Inner projections for two particles on a sphere, with dipolar repulsion

Two spin-½ fermions on the surface of a sphere in ℝ³ have H = −½(∇₁² + ∇₂²) + V, with V = 10/r³ along the chord r, for unit radius. E is the second level of symmetry ³P°, whose states are functions of r times z₁ − z₂.

Bounds are rounded outwards (lower ones down, upper ones up). Gaps come from the printed numbers.

Write the state as f(r) times the free state with orbital momenta 0 and 1. On f, H = 1 + K + V, and means ⟨…⟩ have the weight r³ on [0, 2]. Here Krᵏ = ¼k(k + 4) rᵏ − k(k + 2) rᵏ⁻², so Kr = −3/r + (5/4)r and Kr² = −8 + 3r². Its levels are 0, 3, 8, 15, … ⟨Krᵏ⟩ = 0 and ⟨r⟩ = 8/5 give ⟨r⁻¹⟩ = 2/3, ⟨r²⟩ = 8/3, ⟨r³⟩ = 32/7, ⟨r⁴⟩ = 8, ⟨r⁵⟩ = 128/9, ⟨r⁶⟩ = 128/5 and ⟨r⁷⟩ = 512/11.

Schwarz's inequality gives V ≥ |g⟩⟨g|/⟨g²/V⟩ for any g. Choosing g = (K − ε)f makes this weaker repulsion solvable: it lifts as many of K's levels above ε as the quadratic form G = ⟨fg⟩ + ⟨g²/V⟩ has negative directions. Try f = 1 − (3/8)r², with Kf = 3 − (9/8)r² and 1/V = r³/10:
⟨f²⟩ = ⟨1 − (3/4)r² + (9/64)r⁴⟩ = 1 − 2 + 9/8 = 1/8
⟨r³f²⟩ = ⟨r³ − (3/4)r⁵ + (9/64)r⁷⟩ = 32/7 − 32/3 + 72/11 = 104/231.
So G = (52/1155)(ε − 3)² − (1/8)(ε − 3), negative from 3.000 to 5.776. Hence E − 1 ≥ 5.776.

At ε = 7.59, one of two levels must be lifted:
f = 1 + 0.036r − 0.35r²
g = −0.108/r − 4.79 − 0.22824r + 1.6065r²
⟨fg⟩ ≈ ⟨−0.108/r − 4.793888 − 0.36288r + 3.2747834r² + 0.137718r³ − 0.562275r⁴⟩ ≈ −0.58237
⟨g²/V⟩ ≈ ⟨0.0011664r + 0.103464r² + 2.29934r³ + 0.18395352r⁴ − 1.5338177r⁵ − 0.073333512r⁶ + 0.25808423r⁷⟩ ≈ 0.58168.
G ≈ −0.00069 < 0, so E − 1 ≥ 7.59. Bazley's projection on 2, 3, 4, 8 and 16 of K's eigenfunctions gives 7.597, 7.752, 7.763, 7.77375 and 7.77394786.

Building f from the first n of 1, r, r², …, with Rayleigh–Ritz in the same, encloses E − 1. Gaps are relative to V's shift of this level, about 4.77.
n | lower | upper | gap | time
3 | 7.59 | 9.97 | 50% | 10 ms
4 | 7.751 | 7.837 | 1.8% | 10 ms
6 | 7.77382 | 7.77408 | 0.0055% | 20 ms
8 | 7.7739470 | 7.7739563 | 0.00019% | 30 ms
12 | 7.773947934 | 7.773947975 | 8.6×10⁻⁷% | 60 ms
So 8.773947934 ≤ E ≤ 8.773947975.